Spectral gap of a quantum graph with 14 vertices and 18 wires

The wires are AC, AD, BE, HN, JK of length 1; AB, BD, CL, FG, GI, HI, IL of length 2; CM, DF, EF, EH, GJ, JL of length 4. The Hamiltonian is −d²/dx², with ψ continuous and outgoing slopes that add up to zero at each vertex, so λ₁ = 0. Bound the gap λ₂. How far does it fall when a wire is cut at its midpoint?

Bounds are rounded outwards (lower ones down, upper ones up). Percentages and ratios come from the printed bounds.

Cutting CM, HN or JK disconnects the graph, so rearrangement compares it only with an interval of the same length 43 (Nicaise): λ₂ ≥ π²/1849 ≥ 0.00533.

From above, take ψ linear on each wire, with A = −5, B = −5, C = −4, D = −5, E = −4, F = −1, G = 4, H = 1, I = 3, J = 11, K = 11, L = 3, M = −9, N = 1.

wire | ℓ | ∫ψ′² | ∫ψ | ∫ψ²
AB | 2 | 0 | −10 | 50
AC | 1 | 1 | −9/2 | 61/3
AD | 1 | 0 | −5 | 25
BD | 2 | 0 | −10 | 50
BE | 1 | 1 | −9/2 | 61/3
CL | 2 | 49/2 | −1 | 26/3
CM | 4 | 25/4 | −26 | 532/3
DF | 4 | 4 | −12 | 124/3
EF | 4 | 9/4 | −10 | 28
EH | 4 | 25/4 | −6 | 52/3
FG | 2 | 25/2 | 3 | 26/3
GI | 2 | 1/2 | 7 | 74/3
GJ | 4 | 49/4 | 30 | 724/3
HI | 2 | 2 | 4 | 26/3
HN | 1 | 0 | 1 | 1
IL | 2 | 0 | 6 | 18
JK | 1 | 0 | 11 | 121
JL | 4 | 16 | 28 | 652/3
all | 43 | 177/2 | 1 | 1079

With its mean removed, λ₂ ≤ (177/2)/(1079 − 1²/43) = 7611/92792 ≤ 0.08203.

On all such functions, ∫ψ′² − 0.081∫ψ² has the diagonal (2.392, 1.865, 1.561, 1.561, 1.257, 0.73, 1.034, 1.561, 1.338, 1.257, 0.973, 1.034, 0.142, 0.973) and the off-diagonals −1.0135 for ℓ = 1, −0.527 for ℓ = 2 and −0.304 for ℓ = 4. Of its pivots 2.39, 1.75, 1.10, 0.560, 0.214, −0.972, 1.32, 1.66, 1.05, 1.17, 0.096, 0.378, 0.0092, 0.176, one is negative, so these functions' gap exceeds 0.081. The rest of a general ψ vanishes at the vertices, adds its energy without a cross term, and costs at least π²/16. By Cauchy–Schwarz, 1/λ₂ ≤ 1/0.081 + 16/π², so λ₂ ≥ 0.07159. Dividing the wires into equal elements, the same two arguments give:

length | nodes | lower | upper | width/upper | time
1 | 39 | 0.07566 | 0.07625 | 0.77% | 4 ms
1/2 | 82 | 0.07574 | 0.07589 | 0.20% | 8 ms
1/4 | 168 | 0.075763 | 0.075800 | 0.049% | 20 ms
1/8 | 340 | 0.0757678 | 0.0757770 | 0.012% | 80 ms

On a wire of length ℓ, a solution of energy k² is fixed by its end values, which allows an exact count. The number of levels below k² is Σ⌊kℓ/π⌋ plus the number of negative Gaussian pivots of the vertex matrix with diagonal Σ cot kℓ and off-diagonals −1/sin kℓ.

Here every kℓ is below π, so only the pivots count.

k | pivots, A to N | count
0.27526 | 8.71, 6.38, 4.02, 2.07, 0.835, −3.20, 4.91, 6.06, 3.88, 4.24, 0.350, 1.31, 0.0052, 0.013 | 1
0.27527 | 8.71, 6.38, 4.02, 2.07, 0.835, −3.20, 4.91, 6.06, 3.88, 4.24, 0.350, 1.31, 0.0049, −0.040 | 2

The count alone gives 0.0757680 ≤ λ₂ ≤ 0.0757736, and its lower bound is 14 times the first one.

A cut only removes a constraint, so it cannot raise λ₂. The same count is repeated for each wire that lies on a loop.

cut | trial ψ at its vertices | new λ₂ ≥ | new λ₂ ≤ | change of midpoint
JL | 11, 3 | 0.040730 | 0.040731 | −46%
CL | −4, 3 | 0.032424 | 0.032425 | −57%
GJ | 4, 11 | 0.042269 | 0.042270 | −44%
EH | −4, 1 | 0.051262 | 0.051263 | −32%
FG | −1, 4 | 0.039011 | 0.039012 | −49%
DF | −5, −1 | 0.061806 | 0.061807 | −18%
EF | −4, −1 | 0.066742 | 0.066743 | −12%
HI | 1, 3 | 0.041866 | 0.041867 | −45%
AC | −5, −4 | 0.031081 | 0.031082 | −59%
BE | −5, −4 | 0.051229 | 0.051230 | −32%
GI | 4, 3 | 0.064882 | 0.064883 | −14%
AB | −5, −5 | 0.075766 | 0.075768 | unresolved
AD | −5, −5 | 0.073448 | 0.073449 | −3.1%
BD | −5, −5 | 0.075767 | 0.075768 | unresolved
IL | 3, 3 | 0.056968 | 0.056969 | −25%

Among these, the largest fall is 59%, for AC.